A triangle in the magnetic field B = 1.5

The vertices are (0, 0), (6, 3) and (1, 5). Bound the lowest eigenvalue λ₁ of the continuum (−i∇ − A)², with curl A = B and hard walls.

Bounds, including that on |A|, are rounded outwards (lower ones down, upper ones up). Percentages come from the printed bounds.

The flux is 1.5×13.5/2π = 3.22 quanta. Take A = B(0.1x − 0.6y + 1.4, 0.4x − 0.1y − 0.5).

corner | A/B | squared
(0, 0) | (1.4, −0.5) | 2.21
(6, 3) | (0.2, 1.6) | 2.6
(1, 5) | (−1.5, −0.6) | 2.61

So |A| ≤ 1.62B, and by the triangle inequality no √λₙ moves faster than 1.62 per unit of B. If the bound so carried for level n exceeds Ritz value n − 1, Lehmann–Goerisch restores tight lower bounds below n. Each step thus spends at least one level. At B = 0, where Lehmann–Goerisch starts the chain from Liu's bound on a higher level, 1.7499 ≤ λ₁ ≤ 1.7500. Each row carries one bound to the next field, checks it against the Ritz value below it, and encloses λ₁ there.

at the old B | new B | carried bound | Ritz | λ₁
λ₃₀ ≥ 34.76 | 0.01 | (√34.76 − 0.0162)² ≥ 34.56 | λ₂₉ ≤ 33.53 | 1.749 to 1.750
λ₂₇ ≥ 31.31 | 0.02 | (√31.31 − 0.0162)² ≥ 31.12 | λ₂₆ ≤ 30.22 | 1.750 to 1.751
λ₂₅ ≥ 29.23 | 0.05 | (√29.23 − 0.0486)² ≥ 28.70 | λ₂₄ ≤ 28.02 | 1.750 to 1.751
λ₂₄ ≥ 27.76 | 0.06 | (√27.76 − 0.0162)² ≥ 27.58 | λ₂₃ ≤ 27.11 | 1.750 to 1.751
λ₂₂ ≥ 26.07 | 0.07 | (√26.07 − 0.0162)² ≥ 25.90 | λ₂₁ ≤ 25.31 | 1.750 to 1.751
λ₂₁ ≥ 25.01 | 0.1 | (√25.01 − 0.0486)² ≥ 24.52 | λ₂₀ ≤ 24.08 | 1.751 to 1.752
λ₁₉ ≥ 23.59 | 0.21 | (√23.59 − 0.1782)² ≥ 21.89 | λ₁₈ ≤ 21.56 | 1.757 to 1.758
λ₁₈ ≥ 21.38 | 0.27 | (√21.38 − 0.0972)² ≥ 20.49 | λ₁₇ ≤ 20.39 | 1.763 to 1.764
λ₁₇ ≥ 20.23 | 0.29 | (√20.23 − 0.0324)² ≥ 19.93 | λ₁₆ ≤ 19.66 | 1.765 to 1.766
λ₁₆ ≥ 19.53 | 0.33 | (√19.53 − 0.0648)² ≥ 18.96 | λ₁₅ ≤ 18.70 | 1.769 to 1.770
λ₁₄ ≥ 18.23 | 0.45 | (√18.23 − 0.1944)² ≥ 16.60 | λ₁₃ ≤ 16.41 | 1.786 to 1.787
λ₁₃ ≥ 16.33 | 0.54 | (√16.33 − 0.1458)² ≥ 15.17 | λ₁₂ ≤ 15.05 | 1.802 to 1.803
λ₁₂ ≥ 14.99 | 0.59 | (√14.99 − 0.081)² ≥ 14.36 | λ₁₁ ≤ 14.20 | 1.812 to 1.813
λ₁₁ ≥ 14.17 | 0.64 | (√14.17 − 0.081)² ≥ 13.56 | λ₁₀ ≤ 13.44 | 1.823 to 1.824
λ₁₀ ≥ 13.40 | 0.76 | (√13.40 − 0.1944)² ≥ 12.01 | λ₉ ≤ 11.89 | 1.852 to 1.853
λ₉ ≥ 11.86 | 0.87 | (√11.86 − 0.1782)² ≥ 10.66 | λ₈ ≤ 10.58 | 1.884 to 1.885
λ₈ ≥ 10.56 | 0.91 | (√10.56 − 0.0648)² ≥ 10.14 | λ₇ ≤ 10.07 | 1.897 to 1.898
λ₇ ≥ 10.05 | 1.06 | (√10.05 − 0.243)² ≥ 8.568 | λ₆ ≤ 8.473 | 1.948 to 1.949
λ₆ ≥ 8.467 | 1.21 | (√8.467 − 0.243)² ≥ 7.111 | λ₅ ≤ 7.035 | 2.007 to 2.008
λ₅ ≥ 7.033 | 1.28 | (√7.033 − 0.1134)² ≥ 6.444 | λ₄ ≤ 6.353 | 2.037 to 2.038
λ₄ ≥ 6.350 | 1.49 | (√6.350 − 0.3402)² ≥ 4.751 | λ₃ ≤ 4.719 | 2.136 to 2.137
λ₃ ≥ 4.716 | 1.5 | (√4.716 − 0.0162)² ≥ 4.645 | λ₂ ≤ 3.360 | 2.14102 to 2.14103

After 22 steps with 651 quintic functions (9.4 s), 2.14102 ≤ λ₁ ≤ 2.14103, a width of 0.0026% of the magnetic shift, which is about 2.14103 − 1.7499 = 0.39113. Also 3.359 ≤ λ₂ ≤ 3.360. The Landau bound λ₁ ≥ B reaches 70% of λ₁, and the diamagnetic bound, which is the field-free 1.7499, reaches 82%. Uncertified, the field-free state has the position covariance C ≈ [0.461, 0.057; 0.057, 0.357], so its shift B² det C/tr C ≈ 0.444 in the best linear gauge is 1.14 times the true one.